Lower bounds from spin-reflection positivity for a 12-site piece of the triangular lattice in the attractive Hubbard model

The sites, with one orbital each, lie on a triangular grid:

       1
     2   3   4   5
   6   7   8   9  10
11      12

The 20 nearest-neighbour bonds are 1–2–3–4–5, 6–7–8–9–10, 1–3, 2–6, 2–7, 3–7, 3–8, 4–8, 4–9, 5–9, 5–10, 6–11, 7–12 and 8–12. The Hamiltonian is H = −t Σ hᵢⱼ + U Σ nᵢ↑nᵢ↓, where hᵢⱼ = Σσ (c†ᵢσ cⱼσ + h.c.) hops along a bond. Here t = 1 and U = −6, so energies are in units of t.

E(N) is the lowest energy of this finite lattice model with N electrons. We certify E(10) and its even neighbours.

Bounds are rounded outwards (lower ones down, upper ones up), unless marked ≈. Differences and percentages come from the printed numbers, and errors marked < are rounded up.

Every multiplet of 10 electrons has a state with five of each spin. Its amplitudes form a 792×792 matrix W, indexed by the up and down occupations a and b. H acts as L(W) = TW + WT + D∘W, where T is the one-body operator for five spinless fermions, ∘ multiplies entries and D(a, b) = −6a·b. So D is minus a Gram matrix.

Replacing a Hermitian W by |W| can't raise that term and changes no other, so some lowest state has W₀ ⪰ 0 (Lieb). If W ≻ 0 and L(W) ⪰ eW, then E(10) tr(W₀W) = tr(W₀L(W)) ≥ e tr(W₀W). This matrix form of Barta's bound needs only 792×792 factorizations for 627,264 amplitudes. The one-electron levels are −3.898, −2.613, −1.291, −1.129, −0.309, 0.365, 0.702, 0.878, 1.575, 1.609, 1.934 and 2.176. W = 1 has L(W) = 2T − 30, so the lowest five give e ≈ 2×(−9.240) − 30 = −48.480. The best determinant found gives −35.42676 and a converged Lanczos vector −37.40812. Errors below are measured from the latter, as shares of the correlation energy between the two, 1.98136.

The matrix exp(−βT) is a number-projected BCS state, and multiplying its entries by exp(−gD), a Gutzwiller factor, keeps it positive. With tr W² = 1 and δ = 10⁻⁷ added to the diagonal, the largest e and the Rayleigh quotient bracket E(10) (a dash is below −100):

β | g = 0 | g = 0.05 | g = 0.1 | g = 0.2 | g = 0.3
0.15 | [−42.2, −34.8] | [−43.5, −33.9] | [−44.5, −33.0] | [−46.1, −31.8] | [−47.1, −31.0]
0.3 | [−43.4, −36.49] | [−40.2, −36.0] | [−41.7, −35.1] | [−44.1, −33.3] | [−45.9, −31.9]
0.4 | [−66, −36.51] | [−38.8, −36.64] | [−40.3, −36.0] | [−43.0, −34.1] | [−45.1, −32.4]
0.7 | [–, −35.1] | [−55, −36.70] | [−38.5, −37.07] | [−40.9, −35.6] | [−43.5, −33.6]
1.5 | [–, −32.5] | [−83, −35.2] | [−50, −36.67] | [−42.1, −36.58] | [−42.5, −34.6]
3 | [–, −31.5] | [−98, −34.3] | [−77, −36.0] | [−63, −36.46] | [−60, −34.7]

The best lower bound here, at β = 0.7 and g = 0.1, errs by 55%, and the best upper bound, at the same point, by 17%. Lanczos vectors grown from W = 1 needn't be positive, so δ is tuned for their lower bounds.

steps | least eigenvalue of W | δ | E(10) ≥ | error | E(10) ≤ | error
4 | −0.01 | 0.03 | −40.30 | 146% | −36.502 | 46%
8 | −0.005 | 0.03 | −40.15 | 138% | −37.216 | 9.7%
12 | −0.004 | 0.03 | −41.97 | 230% | −37.374 | 1.7%
16 | −3×10⁻⁴ | 0.003 | −40.78 | 170% | −37.4011 | 0.35%
24 | −8×10⁻⁵ | 0.001 | −39.19 | 90% | −37.40756 | 0.028%
32 | 6×10⁻⁶ | 3×10⁻⁴ | −38.01 | 30% | −37.40808 | 0.0020%
48 | 2×10⁻⁵ | 10⁻⁵ | −37.433 | 1.3% | −37.40812 | <0.0006%

After 131 Lanczos steps, W's eigenvalues begin 0.542, 0.304, 0.253, 0.231 and 0.196. With δ = 10⁻⁹ it proves −37.40813 ≤ E(10) ≤ −37.40812, in 5.8 s. Other sectors go the same way.

N | size of W | free electrons | E(N) ≥ | E(N) ≤ | E(N) − E(N − 2)
4 | 66 | −13.022 | −17.6988 | −17.6987 | –
6 | 220 | −15.604 | −24.6427 | −24.6426 | [−6.9440, −6.9438]
8 | 495 | −17.862 | −31.2755 | −31.2754 | [−6.6329, −6.6327]
10 | 792 | −18.480 | −37.4082 | −37.4081 | [−6.1328, −6.1326]
12 | 924 | −17.750 | −43.1582 | −43.1581 | [−5.7501, −5.7499]
14 | 792 | −16.346 | −48.5884 | −48.5883 | [−5.4303, −5.4301]

So at N = 10 the next pair costs 0.3825 to 0.3829 more than the last, against 1.348 for free electrons.